The saturation field of a spin-½ Heisenberg strip with three sites, two triangles and two squares per cell

Each cell n ∈ ℤ has spins aₙ, bₙ and cₙ of length ½ (ħ = 1), and

H = H₀ − h Sᶻ_total, with H₀ = Σₙ [−aₙ·bₙ − aₙ·cₙ − aₙ·aₙ₊₁ − bₙ·cₙ − bₙ·bₙ₊₁ + 1.5 cₙ·aₙ₊₁].

Bracket h_sat, the least h at which the polarized state is a ground state.

Bounds and percentage ranges are rounded outwards (lower ends down, upper ends up), but values after ≈ are rounded to the nearest. Excesses come from the printed numbers.

The polarized state has ⟨H₀⟩ = −5 × 1/4 + 1.5 × 1/4 = −0.875 per cell. A magnon (one spin lowered by a step) of momentum k costs an eigenvalue of h + T, where the Hermitian matrix T has

T_aa = 1.25 − cos k, T_bb = 2 − cos k, T_cc = 0.25, T_ab = −0.5, T_ac = −0.5 + 0.75 e^(−ik), T_bc = −0.5.

With u = cos k, det(h + T) = h³ − 2uh² + 3.5h² + u²h − 3uh + 2h − 0.5u² + 2.125u − 1.625. This is h²(h + 1.5) at k = 0 and h³ + 5.5h² + 6h − 4.25 at k = π. Over all k, the largest root in h occurs at k = π. Below it a magnon lowers the energy, so h_sat ≥ h₁ ≈ 0.47935.

For each spin let ν = ½ − Sᶻ and β = S⁺. Then, summing the quadratic form over sites, H = const + β†(h + T)β + V, with

V = Σₙ [−ν(aₙ)ν(bₙ) − ν(aₙ)ν(cₙ) − ν(aₙ)ν(aₙ₊₁) − ν(bₙ)ν(cₙ) − ν(bₙ)ν(bₙ₊₁) + 1.5 ν(cₙ)ν(aₙ₊₁)].

Magnons attract through ν(aₙ)ν(bₙ), ν(aₙ)ν(cₙ), ν(aₙ)ν(aₙ₊₁), ν(bₙ)ν(cₙ) and ν(bₙ)ν(bₙ₊₁), so h₁ might not suffice.

N magnons that change H₀ by E prove h_sat ≥ −E/N. Each row below limits the span from the first magnon to the last, in sites ordered a₁, b₁, c₁, a₂, …, which cramps the larger N.

N | greatest span | states | momentum | mean span | h_sat ≥ | above h₁?
2 | 48 | 144 | π | 3.1 | 0.49732 | yes
3 | 24 | 828 | 0 | 6.3 | 0.51921 | yes
4 | 16 | 1680 | 0 | 9.2 | 0.53677 | yes
5 | 12 | 1485 | π | 11.2 | 0.49363 | yes
6 | 12 | 2376 | π | 11.1 | 0.39903 | no

The four magnons favour c₁a₃c₃c₄ (6.9%), c₁c₂c₃c₄ (6.8%) and c₁c₂a₄c₄ (6.7%), with the rest spread over other configurations. A matrix-product state of bond dimension 16 has ⟨H₀⟩ ≤ −1.465476 and ⟨Sᶻ⟩ ≥ 0.499999 per cell, which gives h_sat ≥ (−0.875 + 1.465476)/(1.5 − 0.499999) ≥ 0.59047.

From above, H is the sum of the translates of

K = −(1/2) (a₁·b₁ + a₂·b₂) − a₁·c₁ − a₁·a₂ − b₁·c₁ − b₁·b₂ + (3/2) c₁·a₂ − h[(1/2) (aᶻ₁ + aᶻ₂ + bᶻ₁ + bᶻ₂) + cᶻ₁],

whose polarized state lies below all its states with 1, 2, 3 and 4 magnons beyond h ≈ 1.0484, 0.580, 0.402 and 0.308 respectively (no larger number needs more than the highest of these), so h_sat ≤ 1.049. Longer runs of sites, and added terms that cancel between translates, give these upper bounds:

best cluster tried of each length | equal shares | best terms added | excess over 0.59047 | time
a₁…b₂ | 1.049 | 0.605 | 2.5% | 0.06 s
c₁…b₃ | 1.064 | 0.605 | 2.5% | 0.08 s
a₁…a₃ | 1.084 | 0.5969 | 1.1% | 0.1 s
a₁…b₃ | 0.835 | 0.5945 | 0.68% | 0.3 s
b₁…a₄ | 0.736 | 0.5942 | 0.63% | 0.7 s
b₁…b₄ | 0.797 | 0.59147 | 0.17% | 6 s

So 0.59047 ≤ h_sat ≤ 0.59147, which exceeds h₁ by 23.1 to 23.4%. The lower bound comes from the matrix-product state, and the upper from the row b₁…b₄, by separate certificates that are not printed.

With coupling g on cₙ·aₙ₊₁, and 2, 3 and 4 magnons kept within spans of only 32, 16 and 10 sites, which can understate or hide their binding:

g | h₁ | reached at | from 2 to 4 magnons | best upper bound on b₁…a₄
2.25 | 1.1450 | k = π | 1.2223 (N = 3) | 1.3211
3 | 1.8342 | k = π | 1.9503 (N = 4) | 2.0579
4.5 | 3.2538 | k = π | 3.4275 (N = 4) | 3.5426